Temple and Lehmann bounds for a sum of two powers in two dimensions, |m| = 1

In the continuum in two dimensions, H = −∇² + V(r) (ħ = 1, mass ½), with V(r) = r + √r. Bound the lowest level E with |m| = 1, using N-term polynomials in r times r^(3/2) e^(−r) or in r² times r^(3/2) e^(−0.3r²) as reduced radial functions. Errors are relative to the kinetic energy.

Bounds are rounded outwards (lower ones down, upper ones up), and Temple's parameter ρ is rounded down. Errors and the gap come from the printed numbers.

Temple's bound, E ≥ ⟨H⟩ − σ²/(ρ − ⟨H⟩) with σ² = ⟨H²⟩ − ⟨H⟩², follows from (H − E)(H − ρ) ≥ 0. It needs a ρ above ⟨H⟩ and no higher than the rest of this sector's spectrum. Interval arithmetic shows V + 0.75/r² ≥ 8.7787 + 0.03664596/sinh²(0.26r) − 7.04381184 sech²(0.26r). That Pöschl–Teller potential, a constant plus α²s(s − 1)/sinh²(αr) − α²b(b + 1) sech²(αr) with α = 0.26, s = 1.39 and b = 9.72, adds −α²(b − s − 2n)² to that constant for n nodes. It therefore has its second level at 8.7787 − (0.26·6.33)² ≈ 6.070, so take ρ = 6.07. For reference, node counting gives 4.1923872 < E < 4.1923873, with a kinetic energy near 1.18. The tables give the N-term Ritz upper bound, that state's variance and Temple bound, and Lehmann's lower bound. Brackets give errors from the middle of the node count's interval.

For u = r^(3/2) e^(−r), Hu/u = 3/r − 1 + √r + r. ⟨1/r⟩ = 2/3 ≈ 0.666667, ⟨√r⟩ = 35√2 √π/64 ≈ 1.37081 and ⟨r⟩ = 2, so ⟨H⟩ ≈ 4.37081. The square is 9/r² − 6/r + 6/√r + 7 − 2√r − r + 2r^(3/2) + r², so ⟨H²⟩ ≈ 6.0000 − 4.0000 + 4.6999 + 7.0000 − 2.7416 − 2.0000 + 6.1687 + 5.0000 ≈ 20.1270 and σ² ≈ 1.0230. Temple subtracts 1.0230/1.6992 ≈ 0.6020.
With u normalized and ru added, the matrices of 1, H and H² are S ≈ [[1, 2], [2, 5]], H ≈ [[4.37081, 9.08433], [9.08433, 25.4819]] and G ≈ [[20.127, 42.4117], [42.4117, 138.287]]. From the unrounded entries, Ritz's equation is λ² − 10.9987λ + 28.8516 ≈ 0. Lehmann's bound, the best Temple bound in the span, is the root below ρ of det(G − ρH − λ(H − ρS)), here λ² − 17.6260λ + 53.6082 ≈ 0.
N | Ritz | its σ² | its Temple bound | Lehmann
1 | 4.371 (15%) | 1.023 | 3.76 (37%) | 3.76 (37%)
2 | 4.32 (11%) | 1.46 | 3.48 (60%) | 3.90 (25%)
3 | 4.255 (5.3%) | 0.487 | 3.98 (18%) | 4.160 (2.7%)
4 | 4.2015 (0.77%) | 0.0627 | 4.167 (2.2%) | 4.1830 (0.80%)
6 | 4.1949 (0.21%) | 0.0623 | 4.161 (2.7%) | 4.1883 (0.35%)
8 | 4.19253 (0.012%) | 0.00156 | 4.19169 (0.059%) | 4.19197 (0.035%)
At N = 8 (50 ms), the Ritz state's innermost 1% of probability carries 8% of σ², and its outermost 1% carries 73%. The node count's ρ = 6.13 would take Lehmann's bound to 4.19222 (0.014%).

For u = r^(3/2) e^(−0.3r²), Hu/u = 2.4 + √r + r − 0.36r². ⟨√r⟩ ≈ 1.287340, ⟨r⟩ = √15 √π/4 ≈ 1.716171 and ⟨r²⟩ = 10/3 ≈ 3.333333, so ⟨H⟩ ≈ 4.2035111. The square is 5.76 + 4.8√r + 5.8r + 2r^(3/2) − 0.728r² − 0.72r^(5/2) − 0.72r³ + 0.1296r⁴, so ⟨H²⟩ ≈ 5.7600000 + 6.1792323 + 9.9537922 + 4.7184533 − 2.4266667 − 3.4758182 − 5.1485132 + 2.1600000 ≈ 17.720480 and σ² ≈ 0.050974. Temple subtracts 0.050974/1.8665 ≈ 0.02731.
Adding r²u gives S ≈ [[1, 3.33333], [3.33333, 16.6667]], H ≈ [[4.20351, 13.9782], [13.9782, 81.1949]] and G ≈ [[17.7205, 58.7985], [58.7985, 413.199]]. From the unrounded entries, Ritz's equation is λ² − 10.45173λ + 26.26427 ≈ 0. Lehmann's is λ² − 11.6448λ + 31.1934 ≈ 0.
N | Ritz | its σ² | its Temple bound | Lehmann
1 | 4.204 (0.98%) | 0.0510 | 4.176 (1.4%) | 4.176 (1.4%)
2 | 4.20342 (0.93%) | 0.05125 | 4.175 (1.5%) | 4.177 (1.3%)
3 | 4.193431 (0.088%) | 0.01002 | 4.1880 (0.37%) | 4.1890 (0.29%)
4 | 4.19305 (0.056%) | 0.00702 | 4.1893 (0.26%) | 4.1894 (0.25%)
6 | 4.19252 (0.011%) | 0.00214 | 4.1913 (0.092%) | 4.19141 (0.083%)
8 | 4.192427 (0.0034%) | 0.0009332 | 4.19192 (0.040%) | 4.19194 (0.038%)
At N = 8 (0.1 s), the Ritz state's innermost 1% of probability carries 49% of σ², and its outermost 1% carries 8%.

With ρ = 6.07, the tables give at best 4.19197 ≤ E ≤ 4.192427, a gap of 0.039%.